Spectral gap of a quantum graph with eleven vertices and 19 wires

The wires are AF, CE, DE, EH, FH, FI, HK, IK, JK of length 1; AB, BD, DG, GJ of length 2; AC, BJ, CG, DF, GK, IJ of length 3. The Hamiltonian is −d²/dx², with ψ continuous and outgoing slopes that add up to zero at each vertex, so λ₁ = 0. Bound the gap λ₂. Then enclose the next levels.

Bounds are rounded outwards (lower ones down, upper ones up). Percentages and ratios come from the printed bounds.

No single cut disconnects the graph, so rearrangement compares it with a ring of the same length 35: λ₂ ≥ 4π²/1225 ≥ 0.0322.

From above, take ψ linear on each wire, with A = −10, B = −8, C = −10, D = −6, E = −6, F = −2, G = 6, H = 0, I = 8, J = 12, K = 9.

wire | ℓ | ∫ψ′² | ∫ψ | ∫ψ²
AB | 2 | 2 | −18 | 488/3
AC | 3 | 0 | −30 | 300
AF | 1 | 64 | −6 | 124/3
BD | 2 | 2 | −14 | 296/3
BJ | 3 | 400/3 | 6 | 112
CE | 1 | 16 | −8 | 196/3
CG | 3 | 256/3 | −6 | 76
DE | 1 | 0 | −6 | 36
DF | 3 | 16/3 | −12 | 52
DG | 2 | 72 | 0 | 24
EH | 1 | 36 | −3 | 12
FH | 1 | 4 | −1 | 4/3
FI | 1 | 100 | 3 | 52/3
GJ | 2 | 18 | 18 | 168
GK | 3 | 3 | 45/2 | 171
HK | 1 | 81 | 9/2 | 27
IJ | 3 | 16/3 | 30 | 304
IK | 1 | 1 | 17/2 | 217/3
JK | 1 | 9 | 21/2 | 111
all | 35 | 1912/3 | −1 | 1852

With its mean removed, λ₂ ≤ (1912/3)/(1852 − (−1)²/35) = 66920/194457 ≤ 0.3442.

On all such functions, ∫ψ′² − 0.33∫ψ² has the diagonal (1.173, 0.5633, 0.8967, 1.453, 2.67, 2.673, 0.5667, 2.67, 1.783, 1.177, 2.673) and the off-diagonals −1.055 for ℓ = 1, −0.61 for ℓ = 2 and −0.4983 for ℓ = 3. Of its pivots 1.17, 0.246, 0.412, −1.06, 6.85, 3.65, 0.609, 2.26, 1.24, 0.867, 0.275, one is negative, so these functions' gap exceeds 0.33. The rest of a general ψ vanishes at the vertices, adds its energy without a cross term, and costs at least π²/9. By Cauchy–Schwarz, 1/λ₂ ≤ 1/0.33 + 9/π², so λ₂ ≥ 0.2536. Dividing the wires into equal elements, the same two arguments give:

length | nodes | lower | upper | width/upper | time
1 | 27 | 0.2909 | 0.2999 | 3.0% | 2 ms
1/2 | 62 | 0.2922 | 0.2945 | 0.78% | 3 ms
1/4 | 132 | 0.29252 | 0.29308 | 0.19% | 9 ms
1/8 | 272 | 0.29260 | 0.29274 | 0.048% | 50 ms

On a wire of length ℓ, a solution of energy k² is fixed by its end values, which allows an exact count. The number of levels below k² is Σ⌊kℓ/π⌋ plus the number of negative Gaussian pivots of the vertex matrix with diagonal Σ cot kℓ and off-diagonals −1/sin kℓ.

Here every kℓ is below π, so only the pivots count.

k | pivots, A to K | count
0.54094 | 2.14, 0.414, 0.417, −5.46, 9.78, 6.59, 0.976, 4.16, 2.20, 1.41, 0.00048 | 1
0.54095 | 2.14, 0.414, 0.417, −5.46, 9.78, 6.59, 0.976, 4.16, 2.20, 1.41, −0.00016 | 2

The count alone gives 0.292616 ≤ λ₂ ≤ 0.292627, and its lower bound is 9.1 times the first one.

The same count encloses the next levels, here beside Friedlander's lower bound (nπ/70)² and the levels ((n − 1)π/35)² of an interval, which are no bound in general.

n | Friedlander | interval | lower | upper
3 | 0.0181 | 0.0322 | 0.3288 | 0.3289
4 | 0.0322 | 0.0725 | 0.4354 | 0.4355
5 | 0.0503 | 0.129 | 0.5052 | 0.5054
6 | 0.0725 | 0.201 | 0.7493 | 0.7495
7 | 0.0986 | 0.290 | 0.9561 | 0.9562
8 | 0.128 | 0.395 | 1.096 | 1.097
9 | 0.163 | 0.516 | 1.109 | 1.110
10 | 0.201 | 0.653 | 1.389 | 1.390
11 | 0.243 | 0.806 | 1.762 | 1.763
12 | 0.290 | 0.975 | 2.003 | 2.004